Is there a bond in the 3dσ state of NeH¹⁰⁺?

An electron in ℝ³ has H = −½Δ − 10/r_A − 1/r_B in atomic units, with A and B fixed R apart. In ξ = (r_A+r_B)/R and η = (r_B−r_A)/R, the level that becomes 3d in the united atom, 3dσ, has axial angular momentum m = 0, no node in ξ and 2 nodes in η. With its energy E(R), does W = E + 10/R have a well, or dip under its limit at infinite R?

Bounds are rounded outwards (lower ones down, upper ones up), with distances after "good to" rounded up. The percentage and the limit on t come from the printed numbers, and are rounded down.

1sσ, 2pσ and 3dσ never cross, so at large R they end at −50 (n = 1 on A), −25/2 (n = 2 on A) and −50/9 (n = 3 on A), 3dσ with parabolic numbers n₁ = 0, n₂ = 2. There W ≈ −50/9 + 9/R − 9/(10R²) − 18/(25R³) (uncertified), which repels at long range through the charges 1 and 9 of the fragments.

With E = −2p²/R², 2r_Ar_B(H−E) is the sum of X = −∂(ξ²−1)∂ + p²(ξ²−1) − 11Rξ on ξ > 1 and Y = −∂(1−η²)∂ + p²(1−η²) − 9Rη on |η| < 1. X's lowest eigenvalue α and Y's third β grow with p and cancel at the level, so 3dσ lies above a trial energy exactly when α + β > 0 there. On Laguerre and Legendre series, X and Y are diagonal plus a sum of squares. Dropping the squares beyond a cut gives exact floors under α and β, and zeroing the coefficients beyond it gives ceilings. At R = 1.8, cuts at N Laguerre and L Legendre terms give:
N | L | W ≥ | W ≤ | above −50/9?
2 | 4 | −10.35 | 0.03 | undecided
2 | 6 | −1.77 | −0.91 | yes
2 | 8 | −1.11 | −1.05 | yes

By the virial theorem the product RE falls as R grows, with slope −⟨−½Δ⟩. So a floor under E at R keeps W ≥ −50/9 inwards as far as (RE + 10)/(−50/9). From R = 20:
E(20) ≥ −5.61, so RW ≥ 20×(−5.61) + 10 = −102.2, good to 18.4.
E(18.4) ≥ −5.62, so RW ≥ 18.4×(−5.62) + 10 = −93.408, good to 16.9.
E(16.9) ≥ −5.62, so RW ≥ 16.9×(−5.62) + 10 = −84.978, good to 15.3.
E(15.3) ≥ −5.63, so RW ≥ 15.3×(−5.63) + 10 = −76.139, good to 13.8.
E(13.8) ≥ −5.64, so RW ≥ 13.8×(−5.64) + 10 = −67.832, good to 12.3.
E(12.3) ≥ −5.65, so RW ≥ 12.3×(−5.65) + 10 = −59.495, good to 10.8.
E(10.8) ≥ −5.66, so RW ≥ 10.8×(−5.66) + 10 = −51.128, good to 9.3.
E(9.3) ≥ −5.68, so RW ≥ 9.3×(−5.68) + 10 = −42.824, good to 7.8.
E(7.8) ≥ −5.71, so RW ≥ 7.8×(−5.71) + 10 = −34.538, good to 6.3.
E(6.3) ≥ −5.75, so RW ≥ 6.3×(−5.75) + 10 = −26.225, good to 4.8.
E(4.8) ≥ −5.82, so RW ≥ 4.8×(−5.82) + 10 = −17.936, good to 3.3.
E(3.3) ≥ −5.97, so RW ≥ 3.3×(−5.97) + 10 = −9.701, good to 1.8.
E(1.8) ≥ −6.62, so RW ≥ 1.8×(−6.62) + 10 = −1.916, good to 0.4.
E(0.4) ≥ −6.9, so RW ≥ 0.4×(−6.9) + 10 = 7.24, which isn't negative.
These 14 steps (0.1 s) prove W ≥ −50/9 for all R ≤ 20. They exclude neither a well above −50/9 nor one beyond 20. The 9/R alone would allow steps of 9/(50/9) ≈ 1.62; the first is 1.6, and the shortest but the last 1.4.

At R = 1.8, E ≤ −6.615 lies at least 1.05 under −50/9, which is at least 18.9% of the repulsion 10/1.8. Multiplying both charges by t and dividing R by t multiplies E by t² and the repulsion by t³, so 3dσ would dip under its limit for t < 0.189.